A moment bootstrap for the Hubbard model with exchange on the simple hexagonal lattice at n = 1

Spin-½ electrons move on an infinite three-dimensional lattice. The bond vectors, in the lattice basis, are of two types:
  α: (1,0,0), (0,1,0), (1,1,0), with t = 1, J = 2
  β (between layers): (0,0,1), with t = 0.5, J = 0.5
Each site has eight bonds.

  H = Σ_bonds [−t T_ij + J S_i·S_j] + Σ_sites U d_i,

with T_ij = Σ_σ (c†_iσ c_jσ + h.c.), n_i = n_i↑ + n_i↓, d_i = n_i↑ n_i↓ and S_i the spin at i. Here U = 5. There is n = 1 electron per site, and e is the ground-state energy per site. Which families of operators raise the lower bound on e most?

Bounds on e are rounded outwards (lower ones down, upper ones up). Gaps and percentages come from the rounded bounds.

For any operators O_a, the matrix ⟨O_a† O_b⟩ is positive semidefinite. The expectation values (moments) of a ground state averaged over the symmetries of H obey this. So the least energy of all symmetric moments that do, and that have the given density, is a lower bound, which a sum of squares certifies. Sites are named by position, so 100 is the site at (1,0,0). The equation of motion
  [c↑(111), H] = −[c↑(001) + c↑(011) + c↑(101) + c↑(121) + c↑(211) + c↑(221)] − 0.5 [c↑(110) + c↑(112)] + 5 n↓(111) c↑(111) + ([S(001) + S(011) + S(101) + S(121) + S(211) + S(221)]·σ c(111))↑ + 0.25([S(110) + S(112)]·σ c(111))↑
suggests which O to try, with σ the Pauli matrices.

Positive density matrices on single bonds, kept throughout, give e ≥ −9.0994. At that optimum the amplitudes g = ⟨c†_i↑ c_j↑⟩ around a site have Σg² = 8 × 0.4424² ≈ 1.566, above Pauli's limit ⟨n↑⟩(1 − ⟨n↑⟩) = 0.500 × 0.500 ≈ 0.250. Operators are taken from windows: those of radius 0 to 2, counted in bonds, around the site 000 hold 1, 9 and 35 sites. Taking as O every c_i and c†_i in the largest window gives −6.9037. That optimum has Σg² = 6 × 0.1626² + 2 × 0.1391² ≈ 0.197. The site is empty, spin up, spin down or doubly occupied with probabilities 0.0136, 0.4864, 0.4864 and 0.0136, for which Cauchy–Schwarz allows 0.4864(√0.0136 + √0.0136)² ≈ 0.026, so no state has these moments. Adding b_iσ = (2n_i,−σ − 1)c_iσ gives −5.5390. With windows of radius 0, 1 and 2 this bound is −9.0994, −5.6706 and −5.5390.

Upper bounds come from trial states. Uncorrelated sites, filled at random so as to minimize just the on-site terms, have energy 0. A Hartree–Fock state in a tripled cell (local spins up to 0.43, hardly any net spin) gives e ≤ −1.3984. Separate rods holding 7/12 of the bonds, in matrix-product states of bond dimension 120, give e ≤ −1.4787. A gap is the distance from a lower bound to −1.4787, relative to the energy 1.4787 gained over the uncorrelated sites.

Each round now tries every remaining family and keeps the best. One-site operators fill the window of radius 2, and the others that of radius 1, which has 14 bonds. Here a pair i, j is a bond; a triple i, j, k is any three connected sites; l is two bonds from i; ñ_i = n_i − 1. Adjoints and all spin components are included. The 4-site ρ is the density matrix of the sites 000 001 010 110. Trials above a size limit were skipped. Each entry is the rise of the rounded lower bound, in percent of the distance 4.0603 from −5.5390 to the upper bound, and 0 stands for anything under 0.05.
family | new moments at first | round 1 | round 2 | round 3 | round 4
{n_i, n_i², S_i, c†_i c_j} | 172 | 54.3 | 0 | 0 | 0
{c_i c_i, c_i c_j} | 60 | 7.9 | 0 | 0 | 0
ñ_i c_j | 112 | 0.6 | 0.2 | 0.1 | kept
S_i c_j | 124 | 76.7 | kept | kept | kept
c†_i c_j c_j | 112 | 0 | 0.1 | 0.1 | 0.1
S_i S_j | 22 | 51.6 | 0 | 0 | 0
{c†_i b_j, b†_i b_j} | 172 | 11.6 | 0 | 0 | 0
ñ_i ñ_j c_k | 864 | 0 | 0 | 0 | not tried
c_i c_j c_k | 290 | 30.8 | 0 | 0 | 0
c_i c_l | 47 | 0 | 0 | 0 | 0
S_i c_l | 220 | 37.7 | 6.0 | kept | kept
4-site ρ | 463 | 67.2 | 1.2 | 0 | 0
Most of what 4-site ρ offered in round 1 is also supplied by S_i c_j. Most of what {n_i, n_i², S_i, c†_i c_j} offered in round 1 is also supplied by S_i c_j.

In the ladder each row adds to those above it. The last columns are some uncertified means at one optimum. Sums and limits use their unrounded values.
added | moments | largest matrix | seconds for this solve alone | lower bound | gap | d_i | T_ij on α | S_i·S_j on α | T_ij on β | S_i·S_j on β | Σg² | its Cauchy–Schwarz limit
bonds only | 18 | 4 | <0.1 | −9.0994 | 515% | 0.133 | 1.769 | −0.550 | 1.769 | −0.550 | 1.566 | 0.196
c_i | 37 | 35 | <0.1 | −6.9037 | 367% | 0.014 | 0.650 | −0.730 | 0.556 | −0.730 | 0.197 | 0.026
b_i | 75 | 70 | 0.1 | −5.5390 | 275% | 0.036 | 0.359 | −0.696 | 0.239 | −0.696 | 0.056 | 0.067
S_i c_j | 199 | 98 | 0.4 | −2.4235 | 64% | 0.066 | 0.428 | −0.202 | 0.283 | −0.232 | 0.079 | 0.115
S_i c_l | 427 | 142 | 2 | −2.1793 | 47% | 0.071 | 0.434 | −0.170 | 0.273 | −0.146 | 0.080 | 0.121
ñ_i c_j | 595 | 170 | 3 | −2.1740 | 47% | 0.071 | 0.432 | −0.170 | 0.275 | −0.146 | 0.079 | 0.121
c†_i c_j c_j | 781 | 198 | 4 | −2.1685 | 47% | 0.070 | 0.429 | −0.170 | 0.275 | −0.147 | 0.078 | 0.121
A spin with eight neighbours has Σ_j S_i·S_j ≥ −2.5. In the row 'b_i', a site holds a spin with probability 0.928, which allows −2.320, yet the sum is −5.566. The later rows respect this to 0.01.

From the bound −2.1685 after round 4, leaving out S_i c_j costs 1.8156; c_i costs 0.3355; S_i c_l costs 0.2419; b_i costs 0.1715; ñ_i c_j costs 0.0071; c†_i c_j c_j costs 0.0055.

The gap 0.6898 of the best bound splits among the terms of H by the difference of their uncertified means:
term | coefficient per site | mean in the bound | in the best trial state | part of the gap
d_i | 5 | 0.07041 | 0.05047 | −0.100
T_ij on α bonds | −3 | 0.42906 | 0.29277 | 0.409
S_i·S_j on α bonds | 6 | −0.17035 | −0.14214 | 0.169
T_ij on β bonds | −0.5 | 0.27517 | 0.00000 | 0.138
S_i·S_j on β bonds | 0.5 | −0.14716 | 0.00000 | 0.074

Result: −2.1685 ≤ e ≤ −1.4787, a gap of 47%. The best mean-field energy found, −1.3984, is too high by 0.0803 to 0.7701.